A sum of squares for two coupled anharmonic coordinates

(a) A particle in two dimensions has H = −∇² + V with V = 4x⁴ + 4y⁴ − 4x²y + x² (ħ²/2m = 1). E₀ is its lowest energy. Enclose E₀ between a sum of squares and a Gaussian.
(b) As in (a), with V = 4x⁴ + 4y⁴ − 4x²y + 9x².

Bounds are rounded outwards (lower ones down, upper ones up). Gaps and percentages come from the rounded numbers as printed.

(a) For any real vector field W, H = ΣAᵢ†Aᵢ + U with Aᵢ = ∂ᵢ + Wᵢ and U = V + div W − |W|². So E₀ ≥ min U.

W = (3x/2, 3y/2) has div W = 3 and |W|² = 9x²/4 + 9y²/4, so
  U = 4x⁴ + 4y⁴ − 4x²y − 5x²/4 − 9y²/4 + 3
    = 4(x² − y²/8 − y/4 − 9/32)² + (63/16)(y² − 2y/63 − 113/252)² + (xy − x)² + (47/63)(y − 85/188)² + 327/188
and E₀ ≥ 327/188 > 1.73.

W = (3x/2, 3y/2 − 1/4) has div W = 3 and |W|² = 9x²/4 + 9y²/4 − 3y/4 + 1/16, so
  U = 4x⁴ + 4y⁴ − 4x²y − 5x²/4 − 9y²/4 + 3y/4 + 47/16
    = 4(x² − y²/8 − 3y/8 − 19/96)² + (63/16)(y² − y/21 − 299/756)² + (xy − x/2)² + x²/12 + (2/21)(y + 1/24)² + 5611/2592
and E₀ ≥ 5611/2592 > 2.16.

W = (5x/3, 5y/3 − x²) has div W = 10/3 and |W|² = x⁴ − 10x²y/3 + 25x²/9 + 25y²/9, so
  U = 3x⁴ + 4y⁴ − 2x²y/3 − 16x²/9 − 25y²/9 + 10/3
    = 3(x² − y/9 − 8/27)² + 4(y² − 7/18)² + (8/27)(y − 1/3)² + 197/81
and E₀ ≥ 197/81 > 2.43.

Upper bound. Let ψ² be Gaussian with variances (α, β) and mean (0, y₀), so that its kinetic energy is 1/(4α) + 1/(4β). Here ⟨V⟩ = 12α² + 4y₀⁴ + 24y₀²β + 12β² − 4y₀α + α. With α = 1/5, β = 1/5 and y₀ = 0, E₀ ≤ (5/4 + 5/4) + (12/25 + 12/25 + 1/5) = 183/50 = 3.66.

So 2.43 ≤ E₀ ≤ 3.66, a gap of 35% of the zero-point energy. Numerically (uncertified) E₀ ≈ 3.528. On the same scale the lower bounds 1.73, 2.16 and 2.43 miss it by 51%, 39% and 31%, and the upper by 3.7%.

(b) W = (2x, 2y) has div W = 4 and |W|² = 4x² + 4y², so
  U = 4x⁴ + 4y⁴ − 4x²y + 5x² − 4y² + 4
    = 4(x² − y²/2 + 1/4)² + 3(y² − 1/2)² + 4(xy − x/2)² + 2x² + 3
and E₀ ≥ 3.

W = (3x, 3y/2) has div W = 9/2 and |W|² = 9x² + 9y²/4, so
  U = 4x⁴ + 4y⁴ − 4x²y − 9y²/4 + 9/2
    = 4(x² − y²/8 − y/4 − 1/8)² + (63/16)(y² − 2y/63 − 23/63)² + (xy − x)² + (31/126)(y − 43/62)² + 941/248
and E₀ ≥ 941/248 > 3.79.

W = (3x, 3y/2 − 1/8) has div W = 9/2 and |W|² = 9x² + 9y²/4 − 3y/8 + 1/64, so
  U = 4x⁴ + 4y⁴ − 4x²y − 9y²/4 + 3y/8 + 287/64
    = 4(x² − y²/8 − 5y/16 − 1/8)² + (63/16)(y² − 5y/126 − 23/63)² + (xy − 3x/4)² + 7x²/16 + (13/126)(y − 1/4)² + 249/64
and E₀ ≥ 249/64 > 3.89.

W = (19x/6, 3y/2 − 4x²/3) has div W = 14/3 and |W|² = 16x⁴/9 − 4x²y + 361x²/36 + 9y²/4, so
  U = 20x⁴/9 + 4y⁴ − 37x²/36 − 9y²/4 + 14/3
    = (20/9)(x² − 37/160)² + 4(y² − 9/32)² + 24373/5760
and E₀ ≥ 24373/5760 > 4.23.

Upper bound. Here ⟨V⟩ = 12α² + 4y₀⁴ + 24y₀²β + 12β² − 4y₀α + 9α. With α = 3/20, β = 1/5 and y₀ = 1/20, E₀ ≤ (5/3 + 5/4) + (27/100 + 19681/40000 − 3/100 + 27/20) < 5.00.

So 4.23 ≤ E₀ ≤ 5.00, a gap of 16% of the zero-point energy. Numerically (uncertified) E₀ ≈ 4.934. On the same scale the lower bounds 3.00, 3.79, 3.89 and 4.23 miss it by 39%, 23%, 21% and 14%, and the upper by 1.3%.